The best shape of cluster for the site-dependent Hubbard model on the diamond lattice at n = 1/3

Spin-½ electrons move on an infinite three-dimensional lattice with sites A and B in each cell. Each cell's bonds, with the far end's cell offset in brackets, are A–B, B–A(1,0,0), B–A(0,1,0), B–A(0,0,1). Each site has four bonds.

  H = −Σ_bonds t T_ij + Σ_sites U d_i,

with T_ij = Σ_σ (c†_iσ c_jσ + h.c.), n_i = n_i↑ + n_i↓ and d_i = n_i↑ n_i↓. Here t = 1; U = 6 on A; U = 0 on B. There are n = 1/3 electrons per site, or 2/3 per cell, and e is the ground-state energy per site.

Which of these clusters of six sites gives the highest lower bound on e? Sites are named by position, so B100 is site B of cell (1,0,0).
  (a) A001 B001 B010 A011 B100 A110
  (b) A011 B011 A012 B101 B110 A111
  (c) A010 B010 A011 A100 B100 A110
  (d) B010 A011 B011 B100 A110 B110
  (e) A000 B000 A001 B001 A010 A100
  (f) A011 B011 B101 B110 A111 B111
  (g) A001 B001 B010 A011 B100 A101
  (h) A011 B011 A101 B101 B110 A111
  (i) B000 A001 B001 A010 B010 A011

Bounds are rounded outwards (lower ones down, upper ones up). Gaps come from the printed numbers.

Averaging a ground state over the lattice's symmetries keeps its energy and gives equivalent terms equal means. So if a cluster operator h has the same total coefficient, for each type of term, as one cell of H − μ Σ n_i, then 2e − (2/3)μ = ⟨h⟩, which is at least the lowest level λ of h over all sectors of particle number and Sᶻ. Each bound has its own best μ, and a cluster's means refer to a mixture of the lowest states of h with the right density. A cell has four bonds, so with the sites numbered as listed, equal weights are:
cluster | bonds | shape | weight of a bond | of a site (A, B)
(a) | 12 24 34 36 56 | path | 4/5 | 1/3, 1/3
(b) | 12 23 26 46 56 | tree | 4/5 | 1/3, 1/3
(c) | 12 23 26 45 56 | tree | 4/5 | 1/4, 1/2
(d) | 12 15 23 45 56 | tree | 4/5 | 1/2, 1/4
(e) | 12 23 25 26 34 | tree | 4/5 | 1/4, 1/2
(f) | 12 25 35 45 56 | tree | 4/5 | 1/2, 1/4
(g) | 12 24 26 34 56 | tree | 4/5 | 1/3, 1/3
(h) | 12 26 34 46 56 | tree | 4/5 | 1/3, 1/3
(i) | 12 14 23 36 45 56 | 6-ring | 2/3 | 1/3, 1/3

Upper bounds come from trial states. Uncorrelated sites, filled at random so as to minimize just the on-site terms, have energy 0. A Hartree–Fock state with no appreciable local spins and about equal densities on equivalent sites gives e ≤ −0.8608. Separate rods holding 3/4 of the bonds, in matrix-product states of bond dimension 50, give e ≤ −0.7490. A gap is the distance from a lower bound to −0.8608, relative to the energy 0.8608 gained over the uncorrelated sites.

Each bound is at its best μ. N lists the particle numbers in one optimal mixture, with uncertified probabilities.
cluster | equal weights | optimized weights | gap | N | seconds
(a) | −1.3798 | −1.2866 | 49% | 2 | 0.6
(b) | −1.5252 | −1.2844 | 49% | 2 | 0.4
(c) | −1.3660 | −1.2863 | 49% | 1 (0.04), 2 (0.96) | 0.5
(d) | −1.3725 | −1.2820 | 49% | 2 (0.997), others (0.003) | 0.6
(e) | −1.5108 | −1.2852 | 49% | 1 (0.04), 2 (0.96) | 0.4
(f) | −1.4611 | −1.2796 | 49% | 2 (0.999), others (0.001) | 0.4
(g) | −1.4917 | −1.2851 | 49% | 2 | 0.4
(h) | −1.4456 | −1.2847 | 49% | 2 | 0.5
(i) | −1.2864 | −1.2864 | 49% | 2 | 0.2

Cluster (f) is best after optimization, while with equal weights (i) is best. More bonds do not settle it: (i) has 6, against 5 in (f). Reweighting helps (b) most, by 0.2408.

The weights of (a), at μ = −3.36, round to
  h = −0.1 T_12 − 0.73 T_24 − 1.36 T_34 − 1.28 T_36 − 0.53 T_56 + 3.23 d_4 + 2.77 d_6 + 1.81 n_4 + 1.55 n_6 + 0.65 n_2 + 2.33 n_3 + 0.38 n_5.
With 0, 1, 2, … electrons the lowest levels are about 0.00, −0.23, −0.333, −0.333, −0.328, −0.04, 0.27, 1.15, 2.07, 4.62, 8.29, 13.55, 19.44. The proved minimum gives e ≥ [−0.3335 − 3.36 × 2/3]/2 ≥ −1.2868. A separate certificate, not shown, has less rounded coefficients, and its own minimum over all particle numbers gives −1.2866.

The weights of (d), at μ = −2.97, round to
  h = −1.08 T_12 − 1.46 T_15 − 0.28 T_23 − 1.18(T_45 + T_56)/2 + 1.91 d_2 + 4.09 d_5 + 0.96 n_2 + 2.01 n_5 + 2.24 n_1 + 0.05 n_3 + 0.68(n_4 + n_6)/2.
The levels are about 0.00, −0.36, −0.584, −0.581, −0.574, −0.23, 0.11, 0.61, 1.29, 3.47, 6.52, 11.16, 17.88. The proved minimum gives e ≥ [−0.5840 − 2.97 × 2/3]/2 = −1.2820.

For (f), at μ = −2.87, h is the sum over rows of the coefficient times the average of the operators.
operators | equal share | mean at equal shares (uncertified) | optimized coefficient, rounded
T_ij, total −4:
  T_12 | 1/5 | 0.49 | −0.25
  T_25 | 1/5 | 1.09 | −1.16
  T_35, T_45, T_56 | 3/5 | 0.75 | −2.59
d_i on A, total 6:
  d_1 | 1/2 | 0.0007 | 0.18
  d_5 | 1/2 | 0.05 | 5.82
n_i on A, total 2.87:
  n_1 | 1/2 | 0.11 | −0.01
  n_5 | 1/2 | 0.56 | 2.88
n_i on B, total 2.87:
  n_2 | 1/4 | 0.55 | 1.12
  n_3, n_4, n_6 | 3/4 | 0.26 | 1.75
The levels are about 0.00, −0.40, −0.646, −0.643, −0.51, 0.07, 0.65, 1.24, 1.82, 2.84, 3.86, 8.35, 17.48. The proved minimum gives e ≥ [−0.6459 − 2.87 × 2/3]/2 ≥ −1.2797. A separate certificate with less rounded coefficients gives −1.2796. Equal weights let ⟨T_25⟩ exceed ⟨T_12⟩ by 0.60, and the optimum brings both to about 0.66.

The gap 0.4188 of (f) splits among the terms of H by the difference of their uncertified means:
term | coefficient per site | mean in the bound | in the best trial state | part of the gap
T_ij | −2 | 0.656 | 0.460 | 0.392
d_i on A | 3 | 0.011 | 0.020 | 0.027

Two shapes can share H, each adding its own λ. Pairing (f) with (a), (b), (c), (d), (e), (g), (h) or (i) gains nothing at this precision.

Result: −1.2796 ≤ e ≤ −0.8608, a gap of 49%. The lower bound comes from the separate certificate for cluster (f).

With U set to zero, the optimized bounds become (a) −1.3334, (b) −1.3334, (c) −1.3334, (d) −1.3334, (e) −1.3334, (f) −1.3334, (g) −1.3334, (h) −1.3334 and (i) −1.3334, so now (a), (b), (c), (d), (e), (f), (g), (h) and (i) tie for best.